A moment hierarchy for spins 5/2 on an 8-site fragment of the face-centred cubic lattice

All 8 sites have spin s = 5/2. H = Σ J Sᵢ·Sⱼ over 14 bonds:
J = 1 on 1–3, 1–4, 2–3, 2–5, 2–6, 3–4, 3–5, 3–6, 5–6, 5–7, 5–8, 6–7, 6–8, 7–8
It has 1,679,616 states and 8 site symmetries. Enclose its ground-state energy E₀.

Bounds are rounded outwards (lower ones down, upper ones up). Gaps and percentages come from the printed bounds.

Luttinger–Tisza. As a matrix, J + diag(μ) ⪰ 0 for μ = 1 on {1,2,4,7,8}, 2 on {3} and 3 on {5,6}. Then H + ½Σ μSᵢ² is a sum of squares, and E₀ ≥ −½Σ μ s(s+1) = −½(5×1×8.75 + 2×8.75 + 2×3×8.75) ≥ −56.875. With s² instead, unentangled states have ⟨H⟩ ≥ −40.625.

Or split H into solvable pieces and their symmetry images, and add up the minima. S(A) sums the spins on the sites A:
  0.5 S(2,3,5,6)² ≥ 0
  0.5 S(5,6,7,8)² ≥ 0
  0.5 S(1,3,4)² ≥ 0.5×(1/2)×(3/2) = 0.375
  −S₅·S₆ ≥ −(5/2)×(5/2) = −6.25
Pairs in several pieces get their full J: 2×1 − 1 = 1 on 5–6. Subtract the squares' s(s+1) terms, 5.5×8.75 = 48.125. So E₀ ≥ 0.375 − 6.25 − 48.125 = −54. Luttinger–Tisza's optimum would make −S₅·S₆ ≈ −8.7, below its minimum.

From above, couple spins of sizes a and b to c (a ⊗ b → c), step by step. In a coupled state Sᵢ acts as gᵢS(A) (projection theorem), with g = 1 at first. Joining A to B adds the energy K times the product S(A)·S(B), where K = Σ J gᵢgⱼ over the bonds between them:
  Align S(2,7) to 5: g = 1/2.
  Align S(3,8) to 5: g = 1/2.
  Align S(5,6) to 5: g = 1/2, inner bonds 1×6.25 = 6.25.
  S₁ with S₄, 5/2 ⊗ 5/2 → 2: product (6 − 8.75 − 8.75)/2 = −5.75, K = 1, energy −5.75; g scales by 1/2 and 1/2.
  S(1,4) with S(3,8), 2 ⊗ 5 → 3: product (12 − 6 − 30)/2 = −12, K = 2×1×(1/2)×(1/2) = 0.5, energy −6; g scales by (6 − 12)/12 = −1/2 and 3/2.
  S(1,3,4,8) with S(2,7), 3 ⊗ 5 → 8: product (72 − 12 − 30)/2 = 15, K = 2×1×(1/2)×(3/4) = 0.75, energy 11.25; g scales by (12 + 15)/72 = 3/8 and 5/8.
  S(1,2,3,4,7,8) with S(5,6), 8 ⊗ 5 → 3: product (12 − 72 − 30)/2 = −45, K = 4×1×(5/16)×(1/2) + 4×1×(9/32)×(1/2) = 1.1875, energy −53.4375.
So E₀ ≤ 6.25 − 5.75 − 6 + 11.25 − 53.4375 = −47.6875, with S = 3.

Matrix-product states of spin 3 keeping 10 and 26 multiplets (2 s) certify E₀ ≤ −48.392 and −48.399. From below, minimize ⟨H⟩ over moments that obey ⟨O†O⟩ ≥ 0 for O in a growing span of operators, and two commutator conditions that any ground state meets. Quadratics are Sᵢ·Sⱼ, Sᵢ×Sⱼ and the symmetric traceless tensors SᵢᵃSⱼᵇ (also with i = j). Gaps are relative to the best trial energy, −48.399:
  the identity and the 8 spins, which is Luttinger–Tisza with the best μ (13 moments, <0.1 s): E₀ ≥ −56.875, gap 18%
  + quadratics on the 14 bonds (101 moments, <0.1 s): E₀ ≥ −49.046, gap 1.3%
  + quadratics on 24 pairs within distance 2 (135 moments, 0.1 s): E₀ ≥ −48.836, gap 0.90%
  + quadratics on all 28 pairs (137 moments, 0.1 s): E₀ ≥ −48.834, gap 0.90%
  + ⟨[H, Sᵢ·Sⱼ×Sₖ]⟩ = 0 (137 moments, 0.1 s): E₀ ≥ −48.821, gap 0.87%
  + ⟨[O†, [H, O]]⟩ ≥ 0 (137 moments, 0.4 s): E₀ ≥ −48.800, gap 0.83%
  + Sᵢ(Sⱼ·Sₖ) and Sᵢ·Sⱼ×Sₖ on connected sites (552 moments, 0.9 s): E₀ ≥ −48.598, gap 0.41%
So −6.0748 ≤ E₀/8 ≤ −6.0498. Entanglement gains at least −40.625 + 48.399 = 7.774, and the enclosure's width, 0.199, is 2.6% of that.

The quadratics gain 8.041 in reaching −48.834. That bound falls to −49.572 (9% of the gain lost) without Sᵢ·Sⱼ, falls to −55.228 (80% of the gain lost) without Sᵢ×Sⱼ and barely changes without the tensors.

Uncertified mean ⟨Sᵢ·Sⱼ⟩ in the last relaxation (trial state in brackets), for 19 of the 28 pairs:
  distance 1: −3.73 (−3.28) on 2 pairs like 1–3, −4.93 (−5.75) on 1–4, 4.40 (4.50) on 2–3, −6.62 (−6.57) on 2 pairs like 2–5, −6.01 (−6.07) on 2 pairs like 3–5, 6.25 (6.25) on 5–6, −6.33 (−6.95) on 4 pairs like 5–7
  distance 2: −1.94 (−1.57) on 2 pairs like 1–2
  distance 3: −2.48 (−2.27) on 4 pairs like 1–7
The pieces' gap of 12% arises as the trial state's unrounded correlations give 0.5 S(2,3,5,6)² ≈ 3.0 against 0, 0.5 S(5,6,7,8)² ≈ 2.2 against 0 and 0.5 S(1,3,4)² ≈ 0.81 against 0.375. Any other piece is within 0.01 of its minimum.

With ⟨H⟩ at most the trial energy, quadratics and commutators certify that in any ground state ⟨Sᵢ·Sⱼ⟩ on 5–6 is in [5.67, 6.25], out of [−8.75, 6.25]. Likewise 2.3 ≤ S(S+1) ≤ 14, so the total spin is between 2 and 3.